How many s, p, d, f and g electrons does Fr¹²⁺ have?

The francium ion Fr¹²⁺ has 75 electrons and a fixed nucleus, with H = Σᵢ(−½∇ᵢ² − 87/rᵢ) + W (continuum, nonrelativistic, atomic units), where W sums 1/rᵢⱼ over 2775 pairs. Let n count the electrons with orbital angular momentum l. Bound ⟨n⟩ in an exact ground state, of energy E.

Bounds are rounded outwards (lower ones down, upper ones up). The gap and percentages come from the printed numbers.

The Hartree–Fock determinant [Xe] 4f¹⁴ 5d⁷ ⁴F gives E ≤ −22435. So for any number t, a lower bound L on H + tn gives, in the ground state, t⟨n⟩ ≥ L − E ≥ L + 22435. Smearing the 75 electrons to Gaussians of width s lowers their repulsion, and their difference from a screening charge (charges q shaped like exp(−r²/a²)) has a positive Coulomb energy. Dropping that square gives Onsager's inequality W ≥ Σᵢu(rᵢ) − D, with u(r) = maxₛ[Σq erf(r/√(a² + s²))/r − 1/(√(2π)s)] and D = ΣΣqq′/√(π(a² + a′²)). That leaves independent electrons, whose lowest levels we add up. At t = 0, (q, a) = (3.6, 0.024), (13.9, 0.085), (33.1, 0.26), (24.1, 0.66) gives D ≤ 8191.74 (the unrounded sum of self-energies near 215, 907, 1681, 351 and cross terms near 639, 515, 148, 1898, 568, 1269). At a few radii, with one term for each Gaussian and the smeared electron's self-energy last, adding the terms as rounded:

r | best s | u(r) | screened charge 87 − ru
0.01 | 0.012 | 145 + 182 + 143 + 41 − 33 = 478 | 82.2
0.03 | 0.017 | 102 + 174 + 143 + 41 − 23 = 437 | 73.9
0.1 | 0.036 | 36.0 + 121.6 + 135.7 + 40.8 − 11.1 = 323.0 | 54.7
0.3 | 0.085 | 12.0 + 46.3 + 97.0 + 38.3 − 4.7 = 188.9 | 30.3
1 | 0.32 | 3.60 + 13.90 + 33.08 + 22.80 − 1.25 = 72.13 | 14.9

Lower bounds on the filled levels of −½∇² − 87/r + u are 1s² −3321.56, 2s² −579.44, 2p⁶ −561.29, 3s² −150.04, 3p⁶ −140.94, 3d¹⁰ −123.54, 4s² −42.52, 4p⁶ −38.32, 4d¹⁰ −30.41, 4f¹⁴ −19.50, 5s² −14.49, 5p⁶ −12.86, 5d⁷ −9.98, so E ≥ −14618.92 − 8191.74 ≥ −22811. That gap, 376 or 1.7% of the upper bound's size, gets divided by t, so t can't be small, while a large t distorts the atom.

The term tn shifts every level of one l by t, so t > 0 bounds the count from below and t < 0 from above. Each time the screening is refitted and the levels are refilled. An l that the determinant leaves empty is only lowered. The table has the best t tried from a round series, and, if that gives information, a smaller and a larger one.

l | t | L | count
s | 200 | −21638 | ≥ 3.9
s | 500 | −20438 | ≥ 3.9
s | 1000 | −19263 | ≥ 3.1
s | −20 | −23125 | ≤ 34.5
s | −50 | −23938 | ≤ 30.1
s | −100 | −26018 | ≤ 35.9
p | 70 | −21740 | ≥ 9.9
p | 150 | −20807 | ≥ 10.8
p | 300 | −19906 | ≥ 8.4
p | −20 | −23414 | ≤ 49.0
p | −50 | −24673 | ≤ 44.8
p | −100 | −27428 | ≤ 50.0
d | 50 | −22014 | ≥ 8.4
d | 100 | −21514 | ≥ 9.2
d | 200 | −21076 | ≥ 6.7
d | −15 | −23283 | ≤ 56.6
d | −30 | −23881 | ≤ 48.2
d | −70 | −25901 | ≤ 49.6
f | 3000 | −22553 | ≥ −0.1 (no information)
f | −20 | −23308 | ≤ 43.7
f | −50 | −24361 | ≤ 38.6
f | −100 | −26689 | ≤ 42.6
g | −15 | −22907 | ≤ 31.5
g | −30 | −23193 | ≤ 25.3
g | −70 | −24608 | ≤ 31.1

With the p levels raised by 150, (q, a) = (2.4, 0.02), (11.7, 0.072), (27.5, 0.23), (33.1, 0.67) gives D ≤ 7322.66 and, per electron, the lower bounds 1s² −3352.65, 2s² −603.31, 2p⁶ −436.50, 3s² −166.69, 3d¹⁰ −142.04, 4s² −51.57, 4d¹⁰ −39.80, 4f¹⁴ −29.40, 5s² −17.46, 5d¹⁰ −12.49, 5f¹⁴ −8.47, 3p −8.25, so H + tn ≥ −13484.09 − 7322.66 ≥ −20807. Compared with t = 0, the filling has 3 more in 5d and 14 more in 5f, with 5 fewer in 3p, 6 fewer in 4p and 6 fewer in 5p. Hence the p count is ≥ (−20807 + 22435)/150 ≥ 10.8.

With the d levels raised by 100, (q, a) = (3.2, 0.022), (10.9, 0.076), (28.4, 0.21), (31.9, 0.7) gives D ≤ 7589.20 and, per electron, the lower bounds 1s² −3334.20, 2s² −592.19, 2p⁶ −574.42, 3s² −160.62, 3p⁶ −151.68, 4s² −50.62, 4p⁶ −46.45, 3d¹⁰ −34.67, 4f¹⁴ −27.86, 5s² −17.77, 5p⁶ −15.98, 5f¹⁴ −8.73, 6s² −7.96, 6p −7.26, so H + tn ≥ −13924.12 − 7589.20 ≥ −21514. Compared with t = 0, the filling has 14 more in 5f, 2 more in 6s and 1 more in 6p, with 10 fewer in 4d and 7 fewer in 5d. Hence the d count is ≥ (−21514 + 22435)/100 ≥ 9.2.

With the g levels lowered by 30, (q, a) = (4.2, 0.026), (17.2, 0.098), (31.1, 0.32), (21.2, 1) gives D ≤ 7145.19 and, per electron, the lower bounds 1s² −3343.82, 2s² −600.89, 2p⁶ −582.82, 3s² −169.52, 3p⁶ −160.59, 3d¹⁰ −143.63, 4s² −56.06, 4p⁶ −51.93, 4d¹⁰ −44.27, 5g¹⁸ −37.73, 4f¹¹ −34.21, so H + tn ≥ −16047.07 − 7145.19 ≥ −23193. Compared with t = 0, the filling has 18 more in 5g, with 3 fewer in 4f, 2 fewer in 5s, 6 fewer in 5p and 7 fewer in 5d. Hence the g count is ≤ (−23193 + 22435)/(−30) ≤ 25.3.

Taking the best rows, and that each count lies between 0 and 75:

l | determinant | certified
s | 2 + 2 + 2 + 2 + 2 | 3.9 to 30.1
p | 6 + 6 + 6 + 6 | 10.8 to 44.8
d | 10 + 10 + 7 | 9.2 to 48.2
f | 14 | 0.0 to 38.6
g | 0 | 0.0 to 25.3

The lower bounds account for 23.9 of the 75 electrons, or 32%. The table shows a positive mean count for s, p and d, and leaves that open for f and g.